Bounds from closed walks for the attractive Hubbard model on a chain with four-rings and four sites per cell at n = 1

Spin-½ electrons move on an infinite one-dimensional lattice with sites A, B, C and D in each cell. Each cell's bonds, with the far end's cell offset in brackets, are of five types:
  α: A–C, with t = 1
  β: B–C, with t = 1
  γ: A–B(1), B–A(1), with t = 1
  δ: B–B(1), with t = 1
  ζ: A–D, with t = 2
Coordination numbers are 4 for A, 5 for B, 2 for C, and 1 for D.

  H = −Σ_bonds t T_ij + Σ_sites U d_i,

with T_ij = Σ_σ (c†_iσ c_jσ + h.c.), n_i = n_i↑ + n_i↓ and d_i = n_i↑ n_i↓. Here U = −6. There is n = 1 electron per site, and e is the ground-state energy per site. What do closed walks prove about e and ⟨d⟩?

Bounds are rounded outwards (lower ones down, upper ones up). Gaps come from the printed bounds, as does the percentage after “at least”, which is rounded down.

The Langer–Mattis bound. The lattice is bipartite, so averaging over particle–hole conjugation makes every ⟨n_iσ⟩ = ½. Then b_iσ = (2n_i,−σ − 1)c_iσ has {b, b†} = 1 and ⟨{c, b†}⟩ = 0, so c and b obey Pauli's principle as two orbitals would. Since d = (c†b + b†c)/4 + n_σ/2, H is quadratic in them apart from U/4 per site, and a level ε of the hopping matrix gives the block [[ε, −0.75], [−0.75, 0]] for each spin. Filling the negative levels gives
  e ≥ −1.5 − avg √(ε² + 2.25),
where avg is the mean over that matrix's spectrum. The Fermi sea in a staggered potential ±Δ, averaged over its sign, has ⟨d_i⟩ = ¼ + m_i², m_i being its staggered shift of ⟨n_i↑⟩. With |U|m² ≥ 2Δm − Δ²/|U|,
  e ≤ −1.5 + Δ²/6 − avg √(ε² + Δ²).

At wave number k the levels solve ε⁴ + (2 cos k)ε³ − (8 + 2 cos 2k)ε² − (6 cos k)ε + 4 = 0. Let w count the walks of j steps to each site, weighted by the product of their t. Then Σw², averaged over the start, is M_2j = avg ε^2j.
  From A, by j:
    1: 2 on D; 1 on B(−1), C, B(1). Σw² = 7.
    2: 7 on A; 3 on B; 1 on A(−2), B(−2), C(−1), C(1), A(2), B(2). Σw² = 64.
    3: 14 on D; 13 on B(−1), B(1); 10 on C; 5 on A(−1), A(1); 2 on B(−3), C(−2), D(−2), C(2), D(2), B(3); 1 on A(−3), A(3). Σw² = 710.
    4: 64 on A; 46 on B; 23 on B(−2), B(2); 21 on A(−2), A(2); 18 on C(−1), C(1); 10 on D(−1), D(1); 3 on B(−4), C(−3), C(3), B(4); 2 on A(−4), D(−3), D(3), A(4). Σw² = 9052.
  From B, by j:
    1: 1 on A(−1), B(−1), C, A(1), B(1). Σw² = 5.
    2: 5 on B; 3 on A; 2 on B(−2), C(−1), D(−1), C(1), D(1), B(2); 1 on A(−2), A(2). Σw² = 60.
    3: 13 on A(−1), B(−1), A(1), B(1); 8 on C; 6 on D; 3 on B(−3), C(−2), C(2), B(3); 2 on A(−3), D(−2), D(2), A(3). Σw² = 828.
    4: 60 on B; 46 on A; 34 on B(−2), B(2); 26 on C(−1), D(−1), C(1), D(1); 23 on A(−2), A(2); 5 on B(−4), C(−3), C(3), B(4); 4 on D(−3), D(3); 3 on A(−4), A(4). Σw² = 11940.
  From C, by j:
    1: 1 on A, B. Σw² = 2.
    2: 2 on B(−1), C, D, B(1); 1 on A(−1), A(1). Σw² = 18.
    3: 10 on A; 8 on B; 3 on B(−2), C(−1), C(1), B(2); 2 on A(−2), D(−1), D(1), A(2). Σw² = 216.
    4: 26 on B(−1), B(1); 20 on D; 18 on A(−1), C, A(1); 5 on B(−3), C(−2), C(2), B(3); 4 on D(−2), D(2); 3 on A(−3), A(3). Σw² = 2874.
    5: 110 on A; 106 on B; 57 on B(−2), B(2); 44 on A(−2), C(−1), C(1), A(2); 36 on D(−1), D(1); 8 on B(−4), C(−3), C(3), B(4); 6 on D(−3), D(3); 5 on A(−4), A(4). Σw² = 40548.
  From D, by j:
    1: 2 on A. Σw² = 4.
    2: 4 on D; 2 on B(−1), C, B(1). Σw² = 28.
    3: 14 on A; 6 on B; 2 on A(−2), B(−2), C(−1), C(1), A(2), B(2). Σw² = 256.
    4: 28 on D; 26 on B(−1), B(1); 20 on C; 10 on A(−1), A(1); 4 on B(−3), C(−2), D(−2), C(2), D(2), B(3); 2 on A(−3), A(3). Σw² = 2840.
    5: 128 on A; 92 on B; 46 on B(−2), B(2); 42 on A(−2), A(2); 36 on C(−1), C(1); 20 on D(−1), D(1); 6 on B(−4), C(−3), C(3), B(4); 4 on A(−4), D(−3), D(3), A(4). Σw² = 36208.
Carried on to j = 6, this gives M_2 = (7 + 5 + 2 + 4)/4 = 4.5, M_4 = (64 + 60 + 18 + 28)/4 = 42.5, M_6 = (710 + 828 + 216 + 256)/4 = 502.5, M_8 = (9052 + 11940 + 2874 + 2840)/4 = 6676.5, M_10 = 94767 and M_12 = 1395969.5.

In x = ε², the square root has negative even derivatives and positive odd ones. So Gauss's quadrature overestimates its mean, and Radau's, with an extra node at x = 0, underestimates it.
  One Gauss node, at M_2: e ≥ −1.5 − √(4.5 + 2.25) ≥ −4.0981.
  One Radau node, at M_4/M_2 = 85/9 with weight M_2²/M_4 = 81/170, and Δ = 2.5: −1.5 + 25/24 − (89/170) × 2.5 − (81/170)√(85/9 + 6.25) gives e ≤ −3.6547.
More nodes are zeros of the orthogonal polynomials P_(j+1) = εP_j − a_j P_(j−1), with a_j = 4.5, 89/18, 3640/801, 206757/40495, ≈3.4661, ≈2.5420. Numbers marked ≈ are rounded from exact fractions, which the later steps use. An equation with ≈ has rounded coefficients, and the nodes solve the exact one. Each sum is of weight × square root, and its bound is certified from unrounded values.
  Gauss, to M_6: 89x² − 1245x + 1820 = 0 at 1.65847 and 12.33029; 0.73374 × 1.97699 + 0.26626 × 3.81841 ≈ 2.46729, so e ≥ −3.9673.
  Radau, to M_8, Δ = 2.4: 455x² − 8688x + 31245 = 0 at 4.80598 and 14.28853; 0.36763 × 2.40000 + 0.47832 × 3.25054 + 0.15405 × 4.47756 ≈ 3.12688, so e ≤ −3.6668.
  Gauss, to M_10: x³ − 22.561x² + 117.16x − 70.88 ≈ 0 at 0.69520, 6.74129 and 15.12413; 0.52800 × 1.71616 + 0.35855 × 2.99855 + 0.11345 × 4.16823 ≈ 2.45415, so e ≥ −3.9542.
  Radau, to M_12, Δ = 2.4: x³ − 25.103x² + 165.69x − 245.44 ≈ 0 at 2.08537, 7.66767 and 15.34956; 0.26146 × 2.40000 + 0.34905 × 2.80096 + 0.28722 × 3.66438 + 0.10227 × 4.59451 ≈ 3.12754, so e ≤ −3.6675.
Walks of 16 steps give −3.9535 ≤ e ≤ −3.6675, and of 24 or 32 steps give −3.9534 ≤ e ≤ −3.6675, in <0.1 s. By Radau's rule the lower formula is at most −3.9533.

Anderson's bound instead spreads one cell of H − μN over equivalent terms of an operator h on the sites B0 A1 B1 C1 D1 B2, numbered from 1, and takes its lowest level over all particle numbers. Sites are named by position, so B1 is site B of cell 1. The best weights, at μ = −3, round to
  h = −T_24 − T_34 − 2(T_12 + T_26)/2 − (T_13 + T_36)/2 − 2 T_25 − 6 d_2 − 0.97(d_1 + d_6)/2 − 5.03 d_3 − 6 d_4 − 6 d_5 + 3 n_2 + 0.49(n_1 + n_6)/2 + 2.51 n_3 + 3 n_4 + 3 n_5.
With 0, 1, 2, … electrons the lowest levels are about 0.00, −0.80, −3.04, −2.84, −3.707, −3.51, −3.702, −3.51, −3.696, −2.85, −3.04, −0.80, 0.00. The proved minimum gives e ≥ [−3.7072 − 3 × 4]/4 = −3.9268. A separate certificate, not shown, has less rounded coefficients, and its own minimum over all particle numbers gives −3.9254.
Below, U varies, and the best bounds' gap is relative to U/2 minus the upper bound.
U | Langer–Mattis | cluster | upper bound | gap
−1.5 | −2.2294 | −2.2684 | −2.1654 | 4.5%
−3 | −2.7552 | −2.7674 | −2.5679 | 18%
−6 | −3.9534 | −3.9254 | −3.6675 | 39%
−12 | −6.6239 | −6.5618 | −6.3627 | 55%
−24 | −12.3538 | −12.2985 | −12.1859 | 61%
The cluster is better at U = −6, −12 and −24. At large |U| the two formulas tend to U/2 − 9/|U| and U/2 − 4.5/|U|.

At U = −6, a matrix-product state of bond dimension 100 improves the upper bound to −3.8296, so at least 56% of the gap between the two 32-step bounds lies on the upper side. Thus −3.9254 ≤ e ≤ −3.8296. The lower bound comes from the separate certificate for the cluster. Since e is concave in U with slope ⟨d⟩, the chord to U = −3 gives ⟨d⟩ ≥ (−2.7552 + 3.8296)/3 ≥ 0.358, and that to U = −12 gives ⟨d⟩ ≤ (−3.8296 + 6.5618)/6 ≤ 0.456. Uncertified, the lower formula's slope is 0.421, and the best trial state has 0.409.